Zero-point isotope shift between ¹³⁹La³⁵Cl and ¹³⁹La³⁷Cl

The ¹Σ⁺ state of ¹³⁹La³⁵Cl, not rotating, is modelled in cm⁻¹ on the whole line by

H = −1.01981 d²/dx² + V, V = 28590y² + 1200y³ + 2200y⁴ − 600y⁵, y = 1 − e⁻ˣ < 1.

Here x = 1.3(r − 2.545) for a bond length r in Å, and the reduced mass 27.9361 u gives the kinetic coefficient K = 1.01981. V was fitted to CCSD(T)/def2-TZVPP energies from 2.32 to 2.87 Å (rms error 1 cm⁻¹ about its unrounded minimum) and made to keep a single well outside that range; the rounded numbers define H.

For ¹³⁹La³⁷Cl (reduced mass 29.1962 u) V is the same and K = 0.975791. With E(K) the lowest eigenvalue, bound Δ = E(1.01981) − E(0.975791), and the rms spread of r in ¹³⁹La³⁵Cl. All claims are about this model, not about experiment.

Bounds, including derived ones and any figure marked "at least", are rounded outwards (lower ones down, upper ones up). Percentages of Δ come from the printed bounds, and ⟨V⟩ is the printed upper bound less the kinetic energy.

Sturm's theorem gives V ≥ 28455(y + 8×10⁻⁵)² − 0.04, a Morse curve, so at each K used below

E(K) ≥ 1.00008√(28455K) − K/4 − 0.04.

This is 170.067 for ¹³⁹La³⁵Cl and 166.361 for ¹³⁹La³⁷Cl. The state exp(−px − be⁻ˣ) has kinetic energy Kp/2. For ¹³⁹La³⁵Cl, p = 167.03 and b = 167.5 give 85.169432 and ⟨V⟩ ≈ 85.396482, so E ≤ 170.565914, with energy variance 0.2135. For ¹³⁹La³⁷Cl, p = 170.83 and b = 171.3 give 83.347188 and ⟨V⟩ ≈ 83.500952, so E ≤ 166.848140, with energy variance 0.2033. From V ≥ 28500(y + 0.0003)² − 1, the next levels are at least 508.3 and 497.2. Temple's inequality subtracts 0.2135/337.73 and 0.2033/330.35, leaving the lower bounds 170.565280 and 166.847524.

Subtracting gives 3.21 ≤ Δ ≤ 4.21 with the Morse bound. But H is linear in K, so E(K) is concave, and the slope Δ/0.044019 lies between those of chords reaching a distance h further out on either side, to fictitious masses. Errors in E are then multiplied by 0.044019/h, while curvature costs more as h grows. With h = 0.1, the Morse formula gives E(1.11981) ≥ 178.199 and E(0.875791) ≥ 157.616, so

(178.199 − 170.565914)/0.1 ≤ Δ/0.044019 ≤ (166.84814 − 157.616)/0.1, or 3.36 ≤ Δ ≤ 4.07.

The table repeats this with three grades of bound on E, each also calculated at the fictitious masses. The last multiplies the trial state by a sextic in y (7 ms per mass), which gives [170.5656967, 170.5656968] and [166.8479349, 166.8479350] for the two real ones.

Δ from | Morse | Temple | Temple, 7 functions
subtraction | [3.21, 4.21] | [3.7171, 3.7184] | [3.7177617, 3.7177619]
h = 0.5 | [3.2, 4.5] | [3.3, 4.5] | [3.3, 4.5]
h = 0.1 | [3.36, 4.07] | [3.59, 3.87] | [3.59, 3.87]
h = 0.04 | [3.0, 4.4] | [3.64, 3.80] | [3.64, 3.80]
h = 0.01 | [1.4, 6.0] | [3.66, 3.78] | [3.66, 3.77]
h = 0.002 | [−8, 15] | [3.66, 3.78] | [3.675, 3.762]

With the Morse bound, chords at h = 0.1 narrow the width from 27% of Δ to 19%. With Temple's, subtraction (0.035% of Δ) beats the best chords (3.2%, at h = 0.01). With 7 functions, subtraction (5.4×10⁻⁶% of Δ) beats the best chords (2.3%, at h = 0.002). The table's best ends give 3.7177617 ≤ Δ ≤ 3.7177619 cm⁻¹. The harmonic rule √28590·(√1.01981 − √0.975791) = 3.72582 is too high by at least 0.0080; less the Morse term 0.044019/4 it is 3.71482, too low by at least 0.0029.

The slope dE/dK is ⟨−d²/dx²⟩. Chords to K = 1.01981 ± 0.001, with 11 functions, put it between 83.514 and 83.556, so Heisenberg's inequality gives Var x ≥ 1/(4·83.556). In the other direction, the sum rule Σₙ(Eₙ − E₀)|x₀ₙ|² = 1.01981 gives Var x ≤ 1.01981/(E₁ − E₀). From V ≥ 28500(y + 0.0003)² − 1, E₂ ≥ 845, and Lehmann's method with 10 functions proves E₁ − E₀ ≥ 339.819. Dividing by the scale 1.3 Å⁻¹, the rms spread of r in ¹³⁹La³⁵Cl lies in [4.2076, 4.2140] pm. A grid solution has 4.2111 pm, with 0.28% of the sum rule beyond n = 1 (both uncertified). The harmonic value 4.20357 pm is too low by at least 0.0040 pm.

Gaps and ratios use the printed bounds unless stated. Intermediate decimals and uncertified values are each rounded from full precision, but the Morse term is subtracted from the harmonic rule as printed.